The head of the 3 ← 0 band of ⁹Be¹²⁸Te

For the ¹Σ⁺ state of ⁹Be¹²⁸Te, let ρ = r/(2.109 Å) > 0 be the scaled bond length and z = 1 − 1/ρ. At rotational quantum number J, in cm⁻¹,

H_J = 0.4502(−d²/dρ² + J(J + 1)/ρ²) + V, V = 268300z² − 248000z³ − 575000z⁴ − 83000z⁵ + 9600000z⁶.

The constant B = 0.4502 belongs to the reduced mass 8.419 u. V was fitted to CCSD(T)/def2-TZVPP energies from 1.82 to 2.50 Å (rms error 5 cm⁻¹ about its unrounded minimum) and made to keep a single well outside that range; the rounded numbers define H_J.

Its eigenvalues are E(v, J), v = 0, 1, …. The R branch has lines R(J) = E(3, J + 1) − E(0, J). Find a J at which they stop rising and turn back, and prove it. All claims are about this model, not about experiment.

Bounds, including derived ones, are rounded outwards (lower ones down, upper ones up). Widths come from the rounded bounds, not all of which are printed.

An uncertified grid solution has rotational constants B₀ = 0.44851 and B₃ = 0.43813. With m = J + 1 the lines are then near 2029.70 + 0.88664m − 0.01038m², highest at J ≈ 41.7. The centrifugal term −4Dm³, with D = 0.4502²/268300 = 7.55×10⁻⁷, moves this to 40.9, and the grid's own lines peak at J = 41. A proof needs opposite signs for

R(41) − R(40) = E(3, 42) − E(3, 41) − E(0, 41) + E(0, 40),
R(42) − R(41) = E(3, 43) − E(3, 42) − E(0, 42) + E(0, 41).

Upper bounds alone decide neither. Sharp lower bounds up to v = 3 need a rough one on v = 4. Sturm's theorem gives V ≥ 210800(z − 0.0026)² − 7 on z < 1. This Kratzer potential has the exact levels 210800·0.9974²·(1 − g/n²) − 7, with g = 210800/0.4502 = 468236.339 and n = v + ½ + √(g + (J + ½)²). Hence E(4, 40) ≥ 3441.9 (n = 689.975448), E(4, 41) ≥ 3477.7 (n = 690.035258), E(4, 42) ≥ 3514.3 (n = 690.096521) and E(4, 43) ≥ 3551.8 (n = 690.159237).

At J = 42, the 4 functions ρ^(755.1 + k) exp(−746ρ), k = 0, 1, 2, 3, have Ritz values θ = 1153.6912, 1833.4266, 2503.9709, 3165.6836, rounded up. The residuals (H − θᵢ)φᵢ of the Ritz vectors have the Gram matrix

G ≈ [12.7439, −76.5999, 3.10424, 6.18427; −76.5999, 474.045, −138.983, 39.7872; 3.10424, −138.983, 1150.51, −286.368; 6.18427, 39.7872, −286.368, 2210.30].

The distances to 3514.3 are d = 2360.61, 1680.87, 1010.33, 348.616. Lehmann's lower bounds are the eigenvalues of the matrix form of Temple's formula,

θᵢδᵢⱼ − Gᵢⱼ/√(dᵢdⱼ) ≈ [1153.6857, 0.0385, −0.0020, −0.0068; 0.0385, 1833.1445, 0.1067, −0.0520; −0.0020, 0.1067, 2502.8321, 0.4825; −0.0068, −0.0520, 0.4825, 3159.3433],

namely E(0, 42) ≥ 1153.6857, E(1, 42) ≥ 1833.1444, E(2, 42) ≥ 2502.8318 and E(3, 42) ≥ 3159.3436.

The table's first two rows take their upper bounds from ρ^755.1 to ρ^758.1, times exp(−746ρ), and each later row adds one power at either end. Widths of enclosures are relative to 2B = 0.9004, the spacing of lines near the band's origin. Bounds that are not printed are kept to 7 decimals. Lehmann's times leave out optimizing the Kratzer potential and the exponents.

lower bounds | width of E(0, 42) | width of E(3, 42) | R(41) − R(40) | R(42) − R(41) | time
Kratzer | 5610% | 27800% | [−301, 301] | [−301, 301] | 200 ms
Lehmann, 4 functions | 0.61% | 704% | [−7, 7] | [−7, 7] | 30 ms
Lehmann, 6 functions | 0.0029% | 676% | [−7, 7] | [−7, 7] | 30 ms
Lehmann, 8 functions | 2.2×10⁻⁵% | 0.85% | [−0.005, 0.011] | [−0.027, −0.011] | 30 ms
Lehmann, 10 functions | 1.1×10⁻⁵% | 0.13% | [0.0017, 0.0041] | [−0.0203, −0.0178] | 40 ms
Lehmann, 12 functions | 1.1×10⁻⁵% | 0.00027% | [0.0029593, 0.0029642] | [−0.0190391, −0.0190340] | 50 ms

Both signs are first decided with 10 functions. The last row gives

J | E(0, J) | E(3, J + 1) | R(J)
40 | [1079.6687600, 1079.6687601] | [3127.9992470, 3127.9992493] | [2048.3304869, 2048.3304893]
41 | [1116.2369150, 1116.2369151] | [3164.5703637, 3164.5703661] | [2048.3334486, 2048.3334511]
42 | [1153.6863793, 1153.6863794] | [3202.0007914, 3202.0007939] | [2048.3144120, 2048.3144146]

So the R branch of ⁹Be¹²⁸Te turns back at J = 41, about 18.6 cm⁻¹ above the band's origin. The rigid estimate 41.7 is 1 line too late, and the corrected one, 40.9, names the right line.

Gaps and ratios use the printed bounds unless stated. Intermediate decimals and uncertified values are each rounded from full precision, but the formula for the lines and both estimates of J use the printed constants.